One electron on the bare nuclei of C₆H₄S (SMILES C#Cc1cccs1)

The 11 nuclei of C₆H₄S are fixed by this idealized Z-matrix, in bohr and degrees:
C1
C2 C1 2.25
C3 C2 2.7 C1 180
C4 C3 2.6 C2 125
C5 C4 2.7 C3 112 C2 180
C6 C5 2.6 C4 112 C3 0
S7 C6 3.25 C5 112 C4 0
H8 C1 2 C2 180
H9 C4 2.05 C3 123 C2 0
H10 C5 2.05 C4 125 C3 180
H11 C6 2.05 C5 128 C4 180
One nonrelativistic electron in ℝ³ has H = −½Δ − Σ Zᵢ/rᵢ in atomic units. We enclose the deepest levels of this ion, C₆H₄S⁵⁵⁺.

Bounds are rounded outwards (lower ones down, upper ones up). Percentages come from the printed numbers.

Near a nucleus Z, the other 10 attract by Φ + U₁ + U₂ + …, where the multipole Uₗ has the angular mean square (Mₗrˡ)²/(2l+1), so M₁ is the field. Its 1s level should be near e = −Z²/2 − Φ. Distances are shown rounded, but all sums use them unrounded.
S7: Φ = 6/7.22 + 6/5.21 + 6/3.23 + 2×6/4.86 + 6/3.25 + 1/9.11 + 1/6.83 + 1/6.84 + 1/4.63 ≈ 8.774, so e ≈ −136.774. The fields, 0.58 from C3, 0.57 from C6, 0.25 from C4, 0.25 from C5 and 6 more, combine to M₁ = 1.46; M₂ = 0.269 and M₃ = 0.086.

Cutting space into disjoint balls and their exterior, with Neumann conditions, lowers every level. For a nucleus alone in a ball of radius d, the slopes of hydrogen's regular s and p solutions at Zd give floors, in units of Z²: S (d = 0.9) has its first two levels above −0.501×256 and −0.127×256; C (d = 0.7) has no level under −0.522×36; H (d = 0.6) has no level under −2.557. In S7's ball the others attract by at most Σ Z/(distance − 0.9) ≈ 6/6.32 + 6/4.31 + 6/2.33 + 2×6/3.96 + 6/2.35 + 1/8.21 + 1/5.93 + 1/5.94 + 1/3.73, which rounds up to 11.3. The exterior's potential is harmonic, so it is lowest on some ball's surface. For each ball, here are that attraction, the floors under its first two levels, and the floor under the potential on its surface.
ball | others | first | second | surface
C1 | 11.3 | −30.1 | – | −19.9
C2 | 14.6 | −33.4 | – | −23.2
C3 | 17.9 | −36.7 | – | −26.5
C4, C6 | 15.5 | −34.3 | – | −24.1
C5 | 14.7 | −33.5 | – | −23.3
S7 | 11.3 | −139.6 | −43.9 | −29.1
H9 (the worst H) | 13.9 | −16.5 | – | −15.6
So at most one level lies under ρ = −43.9, set by S7's second level, and the ground energy is at least −139.6, against −1568 for the united atom. The balls tried give no ρ a full hartree above the 1s levels of C, so those aren't enclosed.

With that count, Temple's lower bound lies about σ²/(−43.9 − e) under the energy of a trial function with variance σ². A plain 1s has σ² ≈ M₁²/Z² + 9M₂²/2Z⁴ + 45M₃²/Z⁶. The factor 1 + Σ Uₗ(1/(lZ²) + r/((l+1)Z)), over l ≤ L, cancels those multipoles and gains about 9M₁²/4Z⁴ + 15M₂²/2Z⁶ + 525M₃²/8Z⁸.
S7: σ² ≈ 1.46²/256 + 0.269²/14564 + 0.086²/372827 ≈ 0.0083, and with every remainder bounded it is at most 0.0084, costing 0.0084/92.9 = 9.0×10⁻⁵. Polarizing gains 7.3×10⁻⁵ + 3.2×10⁻⁸ + 1.1×10⁻¹⁰, and leaves σ² ≤ 5.4×10⁻⁶, 6.0×10⁻⁸, 3.9×10⁻⁸ for L = 1, 2, 3.

Temple's and Ritz's bounds take 0.1 s of interval arithmetic. The table has the level's enclosure without polarization, its widths before rounding as L grows, and the best enclosure.
level | near | L=0 | widths at L=1, 2, 3 | best | width/Φ
1 | S7 | [−136.774005, −136.773914] | 6×10⁻⁸, 6×10⁻¹⁰, 4×10⁻¹⁰ | [−136.773987710, −136.773987709] | 1×10⁻⁸%

To more digits S7's e is in [−136.7739145, −136.7739144], so level 1 lies between 7.32×10⁻⁵ and 7.34×10⁻⁵ below it. The balls' −139.6 was 2.1% too low.